Enclosing the natural occupation numbers of GeP

GeP has a bond of 2.16 Å, with z pointing from Ge to P. Ĥ is the Coulomb Hamiltonian of 9 electrons (38 more are frozen) in 8 orbitals: 10σ² 11σ² 12σ² 5π³ of Hartree–Fock (ROHF) in cc-pVTZ, and the 3 virtual combinations closest to the STO-3G space. Its rounded integrals define a finite-basis problem, not the continuum one. Energies are in mEh, with totals counted from E(ROHF) = −2416.112 Eh. The spin-averaged Fock levels are 10σ −784 (64% on P), 11σ −539 (59% on Ge), 12σ −337 (54% on Ge), 5π −312/−182, 6π 110/117 and 13σ 373 (53% on Ge). Percentages are uncertified weights of orbitals on atoms and, below, of vectors in excitations i → a of the ROHF determinant (only the largest are listed).

ψ is the lowest of 588 ²B₁ states (in C₂v), and n₁ ≥ … ≥ n₈ are the eigenvalues of its spin-summed one-electron density matrix. Given sharp floors L under its energy and β under the next level, bound them from the energies E and occupations of trial states φ: configuration interaction with at most a given number of unpaired electrons, the seniority. Bounds are rounded outwards. Widths are taken from the printed bounds; other table entries, intermediate steps and diagnostics use unrounded values.

As an exception, sums of occupations come from their rounded bounds. The margin (±) from Weyl's inequality is rounded up.

The second ²B₁ level (93% 5π → 6π), rounded down, is β = 89. A verified Cholesky factorization of Ĥ − β plus a rank-one term proves that only ψ lies below it (this step needs the whole matrix, and is not timed below). A converged Temple bound gives L ≈ −62.032. By Eckart, the angle between φ and ψ has sin²θ ≤ (E − L)/(β − L). Half of any orbital's occupation is a probability, sin²α, and no measurement separates two states by more than their angle, so α moves by at most θ. By min–max this holds for each n_k.

Seniority 5 lies 0.075744 above L, so θ ≤ arcsin √(0.075744/151.032) ≈ 0.02240. Its n₆ = 0.0761 has α = 0.1963, so ψ's lies between 2 sin²(0.1963 − θ) and 2 sin²(0.1963 + θ), in [0.059, 0.095]. Its n₄ = 1.9331 has α = 1.3868, so ψ's lies between 2 sin²(1.3868 − θ) and 2 sin²(1.3868 + θ), in [1.916, 1.949]. Weyl's inequality with the trace distance gives only n₆ = 0.0761 ± 0.0448. The last column divides by the uncertified true n₆ = 0.0761.
φ | dimension | ms to find φ | E − L | θ ≤ | true θ (uncertified) | n₄ of φ | of ψ | n₆ of φ | of ψ | width/n₆
ROHF | 1 | <0.1 | 62.0 | 0.696 | 0.29 | 2 | [1.178, 2] | 0 | [0, 0.822] | 11
seniority 1 | 70 | 0.2 | 33.4 | 0.490 | 0.22 | 1.9462 | [1.259, 2] | 0.0605 | [0, 0.761] | 10
seniority 3 | 350 | 3 | 10.6 | 0.268 | 0.12 | 1.9341 | [1.621, 2] | 0.0748 | [0, 0.398] | 5.2
seniority 5 | 560 | 12 | 0.0757 | 0.0224 | 0.0070 | 1.9331 | [1.916, 1.949] | 0.0761 | [0.059, 0.095] | 0.47

With seniority 5's θ ≤ 0.0224:
occupation | φ's natural orbital | in φ | α | in ψ
n₁ | 77% 10σ | 1.9918 | 1.5069 | [1.985, 1.997]
n₂ | 51% 11σ | 1.9761 | 1.4611 | [1.965, 1.985]
n₃ | 66% 12σ | 1.9652 | 1.4386 | [1.952, 1.976]
n₄ | 100% 5π | 1.9331 | 1.3868 | [1.916, 1.949]
n₅ | 100% 5π | 0.9867 | 0.7787 | [0.941, 1.032]
n₆ | 100% 6π | 0.0761 | 0.1963 | [0.059, 0.095]
n₇ | 100% 6π | 0.0402 | 0.1422 | [0.028, 0.054]
n₈ | 100% 13σ | 0.0309 | 0.1247 | [0.020, 0.043]

The weak occupations, from n₆ on, add up to [0.107, 0.192], while 9 less the others gives [0.06, 0.25]. Between 0.02 and 1.98, a common rule for choosing active orbitals, lie n₃ to n₇, and n₂ and n₈ remain undecided. Lowering L by 0.1 would widen n₆ to [0.052, 0.105], by 1 to [0.025, 0.154] and by 10 to [0, 0.377].

Varying Ge–P, with new orbitals, seniority 5 gives:
Ge–P | E − L | β − L | θ ≤ | n₄ of φ | of ψ | n₆ of φ | of ψ
1.90 Å | 0.0490 | 200 | 0.0157 | 1.9552 (5π) | [1.945, 1.965] | 0.0537 (6π) | [0.044, 0.065]
2.16 Å | 0.0757 | 151 | 0.0224 | 1.9331 (5π) | [1.916, 1.949] | 0.0761 (6π) | [0.059, 0.095]
2.50 Å | 0.127 | 106 | 0.0347 | 1.8845 (5π) | [1.850, 1.915] | 0.1238 (6π) | [0.092, 0.160]
2.90 Å | 0.275 | 75 | 0.0605 | 1.7856 (5π) | [1.705, 1.855] | 0.2214 (6π) | [0.151, 0.303]
3.50 Å | 0.844 | 46 | 0.136 | 1.3790 (5π) | [1.117, 1.613] | 0.6235 (6π) | [0.389, 0.886]